A dilute three-dimensional Bose gas with one repulsive step

Spinless bosons fill space, with ħ = mass = 1 and a pair potential v(r) that is 0.25 up to r = 1 and 0 beyond. We bound the ground-state energy per particle, e, in the thermodynamic limit, at the densities n = 0.00001, n = 10⁻⁷, n = 10⁻¹¹ and n = 2×10⁻¹⁶.

Bounds on e are rounded outwards (lower ones down, upper ones up), and the gaps between them come from the printed numbers. Each k² is rounded down.

Solve ∇²f = vf outwards, with sinh(κr)/r and cosh(κr)/r, κ = √v: κ = 0.5 gives f′/f = 0.08198 at r = 1. Matching 1 − a/r gives the scattering length a = 0.08198/1.08198 = 0.07577. Energies marked * are in units of the dilute limit, 2πna. The mean field would give e* ≤ 1.100.

Dyson's lemma. If −∇²f + vf = k²f has f > 0 and f′ ≥ 0 up to R, then integrating along rays in the other particles' Voronoi cells gives H ≥ k²X/2, where X counts the particles with a neighbour within R. The others form a packing, so their share is at most √2/(nR³) (Hales), and e ≥ k²(1 − share)/2.

From above, take such an f with f′(b) just above 0, scaled to 1 from b on. Its product over pairs has e = (n/2)∫g(v − ½∇²ln f) (Jackson–Feenberg). The bracket is nonnegative, and as f ≤ 1 the pair distribution obeys g ≤ f²/(1 − h)², with h = n∫(1 − f²). So e ≤ e₂/(1 − h)², where e₂ = (n/2)∫(f′² + vf²).

Quantity | n = 0.00001 | n = 10⁻⁷ | n = 10⁻¹¹ | n = 2×10⁻¹⁶
na³ | 4.35×10⁻⁹ | 4.35×10⁻¹¹ | 4.35×10⁻¹⁵ | 8.70×10⁻²⁰
R | 66 | 310 | 7000 | 260000
k² | 7.92×10⁻⁷ | 7.63×10⁻⁹ | 6.62×10⁻¹³ | 1.29×10⁻¹⁷
packed share | 0.492 | 0.475 | 0.412 | 0.4023
e* ≥ | 0.0422 | 0.0420 | 0.0408 | 0.0404
b | 20 | 100 | 2000 | 80000
h | 0.000762 | 0.000191 | 7.62×10⁻⁶ | 2.44×10⁻⁷
e₂* | 1.00456 | 1.0009 | 1.0000 | 1.0000
e* ≤ | 1.0061 | 1.0013 | 1.0001 | 1.0001

Cells (Lieb–Yngvason). In Neumann cells of side ℓ, keep a share η of the kinetic energy, with gap Δ = ηπ²/(2ℓ²), and turn the rest into UX, with U = (1 − η)k²/2. In the constant state |0⟩ of p particles, let q be the chance that a pair is within R, and q₀ ≤ 1 its value without walls. Then ⟨X⟩ ≥ x = p(q/q₀)(1 − (1 − q₀)^(p−1)), and counting pairs gives ⟨X²⟩/⟨X⟩ ≤ w = min(p, p(p − 1)q[2 + (p − 2)(4q₀ + (p − 3)q)]/x). Since X ≥ X|0⟩⟨0|X/⟨X⟩, the cell's energy Eₚ is at least the smaller root of E² − (Δ + Uw)E + ΔUx, and E₁ = 0. If Eₚ ≥ μp − c up to a p at which Eₚ ≥ μp, superadditivity extends that to all p, and e ≥ μ − c/(nℓ³). The tables show a few p, and their x, w and Eₚ* use unrounded inputs.

n = 0.00001: ℓ = 79, R = 17, k² = 0.0000466 and η = 0.23 give Δ* = 38.2, U* = 3.77 and q = 0.03236. Take μ* = 0.6974.
p | 2 | 4 | 9 | 13
x | 0.06471 | 0.3723 | 2.016 | 4.036
w | 2.000 | 2.502 | 5.231 | 9.250
Eₚ* | 0.2046 | 1.153 | 5.543 | 9.082
Eₚ* − μ*p | −1.1902 | −1.6366 | −0.7336 | 0.0158
The worst of all p ≤ 13 is p = 4, so e* ≥ 0.6974 − 1.6366/4.93039, which certifies 0.365.

n = 10⁻⁷: ℓ = 480, R = 67, k² = 7.57×10⁻⁷ and η = 0.19 give Δ* = 85.5, U* = 6.44 and q = 0.009686. Take μ* = 0.97259.
p | 2 | 5 | 11 | 21 | 31
x | 0.01937 | 0.1904 | 1.013 | 3.657 | 7.667
w | 2.000 | 2.233 | 3.270 | 6.874 | 13.14
Eₚ* | 0.10855 | 1.0612 | 5.5176 | 18.017 | 30.155
Eₚ* − μ*p | −1.83663 | −3.80175 | −5.18089 | −2.40739 | 0.00471
The worst of all p ≤ 31 is p = 11, so e* ≥ 0.97259 − 5.18089/11.0592, which certifies 0.504.

n = 10⁻¹¹: ℓ = 14000, R = 1200, k² = 1.31×10⁻¹⁰ and η = 0.077 give Δ* = 407, U* = 12.7 and q = 0.002391. Take μ* = 1.447.
p | 2 | 14 | 28 | 63 | 97
x | 0.004782 | 0.4283 | 1.747 | 8.625 | 19.69
w | 2.000 | 2.481 | 3.961 | 12.34 | 27.53
Eₚ* | 0.05717 | 5.108 | 20.68 | 95.17 | 175.0
Eₚ* − μ*p | −2.83683 | −15.15 | −19.836 | 4.009 | 34.641
The worst of all p ≤ 97 is p = 28, so e* ≥ 1.447 − 19.836/27.44, which certifies 0.724.

n = 2×10⁻¹⁶: ℓ = 840000, R = 32000, k² = 6.93×10⁻¹⁵ and η = 0.032 give Δ* = 2350, U* = 35.2 and q = 0.0002218. Take μ* = 1.733.
p | 2 | 59 | 118 | 302 | 486
x | 0.0004436 | 0.7540 | 3.021 | 19.48 | 49.45
w | 2.000 | 2.779 | 5.134 | 22.95 | 57.39
Eₚ* | 0.01517 | 25.77 | 103.0 | 640.3 | 1359
Eₚ* − μ*p | −3.45083 | −76.477 | −101.494 | 116.934 | 516.762
The worst of all p ≤ 486 is p = 118, so e* ≥ 1.733 − 101.494/118.5408, which certifies 0.876.

Result | n = 0.00001 | n = 10⁻⁷ | n = 10⁻¹¹ | n = 2×10⁻¹⁶
e* ≥, cells reoptimized for Temple's Ux(Δ − Uw)/(Δ − Ux) | 0.327 | 0.486 | 0.720 | 0.876
best gap/upper bound | 64% | 50% | 28% | 12%